What does it cost to align the spins of Lr⁵⁷⁺?

Lr⁵⁷⁺ (palladium-like lawrencium) has 46 electrons and a fixed nucleus, with H = Σᵢ(−½∇ᵢ² − 103/rᵢ) + W (continuum, nonrelativistic, atomic units), where W sums 1/rᵢⱼ over 1035 pairs. Bound the lowest energy E(S) at total spin S = 0, 3, 7, 10, 14, 17, 18, 22 and 23, and compare it with the ground state's, E₀.

Bounds, including those on the percentage cost of full polarization, are rounded outwards (lower ones down, upper ones up). Gaps and percentages come from the printed numbers.

The Hartree–Fock determinant [Kr] 4d¹⁰ ¹S gives E₀ ≤ −31165. A multiplet of spin S or more has a component with 23 + S electrons up and 23 − S down, which fill levels separately. Without W, shell n holds n² of each at −5304.5/n²:

S | up, by shell | down, by shell | Σ 1/(2n²) | E(S) ≥
0 | 1 + 4 + 9 + 9 | 1 + 4 + 9 + 9 | 57/16 | −37795
3 | 1 + 4 + 9 + 12 | 1 + 4 + 9 + 6 | 57/16 | −37795
7 | 1 + 4 + 9 + 16 | 1 + 4 + 9 + 2 | 57/16 | −37795
10 | 1 + 4 + 9 + 16 + 3 | 1 + 4 + 8 | 1577/450 | −37179
14 | 1 + 4 + 9 + 16 + 7 | 1 + 4 + 4 | 1513/450 | −35670
17 | 1 + 4 + 9 + 16 + 10 | 1 + 4 + 1 | 293/90 | −34539
18 | 1 + 4 + 9 + 16 + 11 | 1 + 4 | 161/50 | −34161
22 | 1 + 4 + 9 + 16 + 15 | 1 | 14/5 | −29706
23 | 1 + 4 + 9 + 16 + 16 | 0 | 58/25 | −24613

This already excludes S ≥ 22 for the ground state. Smearing the 46 electrons to Gaussians of width s lowers their repulsion, and their difference from a screening charge (charges q shaped like exp(−r²/a²)) has a positive Coulomb energy. Dropping that square gives Onsager's inequality W ≥ Σᵢu(rᵢ) − D, with u(r) = maxₛ[Σq erf(r/√(a² + s²))/r − 1/(√(2π)s)] and D = ΣΣqq′/√(π(a² + a′²)). That leaves independent electrons, whose lowest levels we add up. In −½∇² − 103/r + u with no condition on the spin, (q, a) = (1.6, 0.014), (5.2, 0.038), (15.9, 0.092), (23.2, 0.24) gives D ≤ 6179.21 and, per electron, the lower bounds 1s² −4816.88, 2s² −954.53, 2p⁶ −932.61, 3s² −331.89, 3p⁶ −320.91, 3d¹⁰ −300.06, 4s² −156.26, 4p⁶ −151.00, 4d¹⁰ −141.34, so E₀ ≥ −25360.24 − 6179.21 ≥ −31540.

Refitting the screening for each S, and taking a determinant of that spin, brackets each excitation energy:

S | determinant | E(S) ≤ | E(S) ≥ | E(S) − E₀
0 | [Kr] 4d¹⁰ | −31165 | −31540 | 0 to 375
3 | [Kr] 4d⁷ 4f³ | −31129 | −31503 | 0 to 411
7 | [Ar] 3d¹⁰ 4s² 4p⁴ 4d⁵ 4f⁷ | −31063 | −31433 | 0 to 477
10 | [Ar] 3d⁹ 4s 4p³ 4d⁵ 4f⁷ 5s 5p² | −30736 | −31092 | 73 to 804
14 | [Ar] 3d⁵ 4s 4p³ 4d⁵ 4f⁷ 5s 5p³ 5d³ | −29867 | −30191 | 974 to 1673
17 | [Ne] 3s² 3p³ 3d⁵ 4s 4p³ 4d⁵ 4f⁷ 5s 5p³ 5d⁵ 5f | −29123 | −29421 | 1744 to 2417
18 | [Ne] 3s 3p³ 3d⁵ 4s 4p³ 4d⁵ 4f⁷ 5s 5p³ 5d⁵ 5f² | −28858 | −29146 | 2019 to 2682
22 | 1s² 2s 2p³ 3s 3p³ 3d⁵ 4s 4p³ 4d⁵ 4f⁷ 5s 5p³ 5d⁵ 5f⁶ | −25239 | −25456 | 5709 to 6301
23 | 1s 2s 2p³ 3s 3p³ 3d⁵ 4s 4p³ 4d⁵ 4f⁷ 5s 5p³ 5d⁵ 5f⁷ | −20403 | −20580 | 10585 to 11137

Here are the certificates for four of these rows. For S = 7, (q, a) = (1.7, 0.014), (5.8, 0.04), (16.1, 0.1), (22.4, 0.23) and D ≤ 6305.99 (the unrounded sum of self-energies near 82.4, 336, 1034, 870 and cross terms near 263, 306, 186, 978, 628, 1623). For S = 10, (q, a) = (1.9, 0.015), (7.1, 0.044), (19, 0.12), (17.5, 0.27) and D ≤ 5982.02 (the unrounded sum of self-energies near 96.0, 457, 1200, 453 and cross terms near 327, 337, 139, 1191, 513, 1270). For S = 18, (q, a) = (2.2, 0.016), (8.6, 0.05), (16.3, 0.15), (18.7, 0.36) and D ≤ 4990.25 (the unrounded sum of self-energies near 121, 590, 707, 388 and cross terms near 407, 268, 129, 1000, 499, 882). For S = 23, (q, a) = (1.6, 0.022), (5.4, 0.06), (15.7, 0.15), (23.2, 0.36) and D ≤ 3981.32 (the unrounded sum of self-energies near 46.4, 194, 656, 596 and cross terms near 153, 187, 116, 592, 387, 1054). Lower bounds on the filled levels:

subshell | S = 7 | S = 10 | S = 18 | S = 23
1s | 1↑ 1↓ −4813.91 | 1↑ 1↓ −4826.12 | 1↑ 1↓ −4869.91 | 1↑ −4984.11
2s | 1↑ 1↓ −951.61 | 1↑ 1↓ −962.15 | 1↑ 1↓ −999.98 | 1↑ −1056.87
2p | 3↑ 3↓ −929.89 | 3↑ 3↓ −940.70 | 3↑ 3↓ −979.96 | 3↑ −1045.82
3s | 1↑ 1↓ −328.38 | 1↑ 1↓ −335.41 | 1↑ −359.67 | 1↑ −382.42
3p | 3↑ 3↓ −317.38 | 3↑ 3↓ −324.72 | 3↑ −350.30 | 3↑ −375.69
3d | 5↑ 5↓ −296.53 | 5↑ 4↓ −304.69 | 5↑ −333.46 | 5↑ −362.41
4s | 1↑ 1↓ −154.52 | 1↑ −158.51 | 1↑ −169.41 | 1↑ −178.13
4p | 3↑ 1↓ −149.23 | 3↑ −153.32 | 3↑ −164.71 | 3↑ −174.27
4d | 5↑ −139.43 | 5↑ −143.78 | 5↑ −156.30 | 5↑ −166.74
4f | 7↑ −126.64 | 7↑ −131.33 | 7↑ −145.83 | 7↑ −156.16
5s | empty | 1↑ −91.87 | 1↑ −96.15 | 1↑ −99.56
5p | empty | 2↑ −89.25 | 3↑ −93.69 | 3↑ −97.40
5d | empty | empty | 5↑ −89.31 | 5↑ −93.25
5f | empty | empty | 2↑ −83.93 | 7↑ −87.55

So E(7) ≥ −25126.31 − 6305.99 ≥ −31433, E(10) ≥ −25109.14 − 5982.02 ≥ −31092, E(18) ≥ −24154.89 − 4990.25 ≥ −29146 and E(23) ≥ −16598.60 − 3981.32 ≥ −20580. As −31092 > −31165, every ground state of Lr⁵⁷⁺ has S ≤ 9. S = 7 is not excluded: its determinant is 102 above the best one, but its gap is 370. Between neighbouring rows the bounds prove E(10) < E(14), E(14) < E(17), E(18) < E(22) and E(22) < E(23).

Each gap, split by evaluating the steps in the determinant, against its exchange energy X (uncertified):

S | gap | smearing loss | dropped square | the rest | X | gap/X
0 | 375 | 166 | 206 | 3 | 395 | 0.95
3 | 374 | 165 | 206 | 3 | 397 | 0.94
7 | 370 | 161 | 206 | 3 | 402 | 0.92
10 | 356 | 155 | 198 | 3 | 396 | 0.90
14 | 324 | 140 | 182 | 2 | 378 | 0.86
17 | 298 | 127 | 168 | 3 | 371 | 0.80
18 | 288 | 122 | 163 | 3 | 371 | 0.78
22 | 217 | 89 | 126 | 2 | 341 | 0.64
23 | 177 | 66 | 110 | 1 | 316 | 0.56

From S = 0 to 23 the antiparallel pairs, which no Fermi hole keeps apart, go from 529 to 0, and the smearing loss from 42% to 21% of X. Full polarization costs between 33.9% and 35.4% of the total binding energy.